Slowest relaxation of a stirred mixture of 2 species

N particles react by
2A ⇌ A + B, k = 1 forward, 3 back
2A ⇌ 2B, k = 2 forward, 18 back
A + B ⇌ 2B, k = 3 forward, 9 back
at rates k·nn′/N, or k·n(n − 1)/N for like reactants. Bound the master equation's least nonzero decay rate Δ, over all compositions, as N → ∞.

All bounds are rounded outwards (lower ones down, upper ones up). The percentage width comes from the printed bounds.

Write dp/dt = −Hp/N. Detailed balance holds at A:B = 3:1, so H is similar to a sum of positive terms hᵢⱼ, one for each pair of particles. Two particles: H = [[6,−3,−36], [−2,6,−18], [−4,−3,54]] on AA,AB,BB. So a pair term has norm at most 57.678.

Upper bounds. The fractions obey a′ = −5a² + 45b², b′ = 5a² − 45b². Near an equilibrium, linear observables are eigenfunctions up to an error of order 1/√N, so each nonzero eigenvalue x of the linearized dynamics is at least Δ. Its matrix is minus the Jacobian. For example, by composition A:B,
3:1 has [[15,−45], [−15,45]]/2, x(x − 30) = 0, so Δ ≤ 30.

Lower bounds. H² sums products of pair terms that coincide (≥ 0), share one particle (T) or are disjoint (R ≥ 0). If T + tR ≥ κH for n particles and some fixed t, averaging over the n-subsets of N particles gives T + tR(n − 3)/(N − 3) ≥ κH(N − 2)/(n − 2). For large N the left side is at most H², so Δ ≥ κ/(n − 2). For n = 3, κ is the least generalized eigenvalue away from the zero mode. On the class of connected states on which H acts:
AAA,AAB,ABB,BBB: H = [[18,−6,−36,0], [−6,18,−24,−108], [−12,−8,66,−54], [0,−4,−6,162]], T = [[234,−72,−774,2592], [−72,606,−288,−11826], [−258,−96,1998,−8424], [96,−438,−936,17658]], κ³ − 147κ² + 4350κ − 31200 = 0, κ = 10.87
So Δ ≥ 10.8.
For n = 4, t = 1, κ is the least generalized eigenvalue away from the zero mode. On the class of connected states on which H acts:
AAAA,AAAB,AABB,ABBB,BBBB: H = [[36,−9,−36,0,0], [−12,36,−30,−108,0], [−24,−15,84,−63,−216], [0,−12,−14,180,−108], [0,0,−4,−9,324]], T + R = [[1152,−324,−1944,3240,7776], [−432,2304,−936,−15120,18144], [−1296,−468,6432,−10260,−68688], [480,−1680,−2280,25920,−45360], [96,168,−1272,−3780,88128]], κ = 27.51
So Δ ≥ 13.7.

Lower bounds on Δ as n grows. Knabe's version uses only the n-particle gap ε and the pair term's norm, and the other columns are κ/(n − 2):
n | largest matrix | gap ε of H ≥ | Knabe (ε − 57.678)/(n − 2) | t = 0 | t = 1 | t = 100 | seconds
3 | 4 | 22.24 | none | 10.8 | 10.8 | 10.8 | 0.01
4 | 5 | 41.94 | none | 11.1 | 13.7 | 29.35 | 0.02
5 | 6 | 67.38 | 3.234 | 11.3 | 16.4 | 29.74 | 0.01
7 | 8 | 133.4 | 15.1444 | 11.7 | 20.9 | 29.88 | 0.01
10 | 11 | 240.6 | 22.8 | 12.0 | 24.5 | 29.939 | 0.01
15 | 16 | 395.8 | 26.0 | 12.2 | 26.7 | 29.965 | 0.02
25 | 26 | 697.9 | 27.8 | 12.5 | 28.2 | 29.981 | 0.02

So 29.981 ≤ Δ ≤ 30, a width of 0.063% of the upper bound. A worst state (uncertified) at n = 25, t = 100 has mean composition 73:27%, against 75:25% for the best equilibrium above.